Temple and Schur bounds for V₅ as an edge-capped square

All 5 sites are V⁴⁺ (s = 1/2). H = Σ J Sᵢ·Sⱼ over 6 bonds (model values, cm⁻¹):
J = 100 on 1–5, 2–5
J = 50 on 1–2
J = 30 on 3–4
J = 25 on 2–3
J = 20 on 1–4
Bound E(S), the lowest energy of total spin S, and find the ground state's spin.

Bounds are rounded outwards (lower ones down, upper ones up), and the squared elements w and the terms of Schur's sum are rounded up. Errors and differences come from the printed numbers.

With S(…) summing spins, H is H₀ = 50 S₁·S₂ + 100 S(1,2)·S₅ + 30 S₃·S₄ plus V = 20 S₁·S₄ + 25 S₂·S₃. If S(1,2), S(1,2,5) and S(3,4) have spins a, b and c, H₀ has Kambe's levels ε = −25 a(a+1) + 50 b(b+1) + 15 c(c+1) − 97.5. Piece by piece,
  20 S₁·S₄ ≥ −20×(1/2)×(1/2 + 1) = −15
  25 S₂·S₃ ≥ −25×(1/2)×(1/2 + 1) = −18.75
So V ≥ −15 − 18.75 = −33.75.

By Weyl, a sector's nth level is at least its nth ε − 33.75; ρ is this bound for n = 2. Its first Kambe state has ⟨H⟩ = η ≥ E, where each bond of V adds J × projection factors × the dot product of the groups it joins. V's squared elements w to other states follow from 6j symbols, and only nonzero ones are listed. Temple gives E ≥ η − Σw/(ρ − η) if η < ρ. The Schur complement gives E ≥ L if L < ρ and Σ w/(ε − 33.75 − L) ≤ η − L.

S = 1/2, 5 multiplets: (a, b, c) = (1, 1/2, 0) at ε = −110, (1, 1/2, 1) at −80, (0, 1/2, 0) at −60, (0, 1/2, 1) at −30, …
  η = −110 + 0 + 0 = −110, and ρ = −113.75.
  To (1, 1/2, 1) at −80: w = (20 − 25)²×1/12 < 2.084
  To (0, 1/2, 1) at −30: w = (20 + 25)²×1/16 < 126.6
  To (1, 3/2, 1) at 70: w = (20 − 25)²×1/24 < 1.042
  Temple fails, as η ≥ ρ.
  Schur: L = −114.7 works, as 2.084/0.95 + 126.6/50.95 + 1.042/150.95 ≤ 2.194 + 2.485 + 0.007 = 4.686 ≤ 4.7.

S = 3/2, 4 multiplets: (a, b, c) = (1, 1/2, 1) at ε = −80, (0, 1/2, 1) at −30, (1, 3/2, 0) at 40, (1, 3/2, 1) at 70.
  η = −80 + 20×(2/3)×(1/2)×(1/2) + 25×(2/3)×(1/2)×(1/2) = −72.5, and ρ = −63.75.
  To (0, 1/2, 1) at −30: w = (20 − 25)²×1/48 < 0.5209
  To (1, 3/2, 0) at 40: w = (20 − 25)²×1/48 < 0.5209
  To (1, 3/2, 1) at 70: w = (20 + 25)²×5/144 < 70.32
  Temple: E ≥ −72.5 − 71.3618/8.75 ≥ −80.66.
  Schur: L = −73.21 works, as 0.5209/9.46 + 0.5209/79.46 + 70.32/109.46 ≤ 0.056 + 0.007 + 0.643 = 0.706 ≤ 0.71.

Diagonalization certifies −111.73756 ≤ E(1/2) ≤ −111.73755. Errors from that upper end, relative to η − E ≈ −110 + 111.73755 = 1.73755, with Schur and Ritz keeping the lowest Kambe states exactly:
  Weyl: ≥ −143.75 (1842%)
  1 state: ≥ −114.7 (170%), ≤ −110 (100%)
  2 states: ≥ −112.86 (65%), ≤ −110.13 (93%)
  3 states: ≥ −112.79 (61%), ≤ −110.16 (91%)
  4 states: ≥ −111.73758 (<0.01%), ≤ −111.73740 (<0.01%)

For other spins Weyl gives E(5/2) ≥ 36.25 from (1, 3/2, 1). So S = 1/2 is lowest, by between −73.21 + 111.73755 = 38.52755 and −72.5 + 111.73756 = 39.23756 cm⁻¹.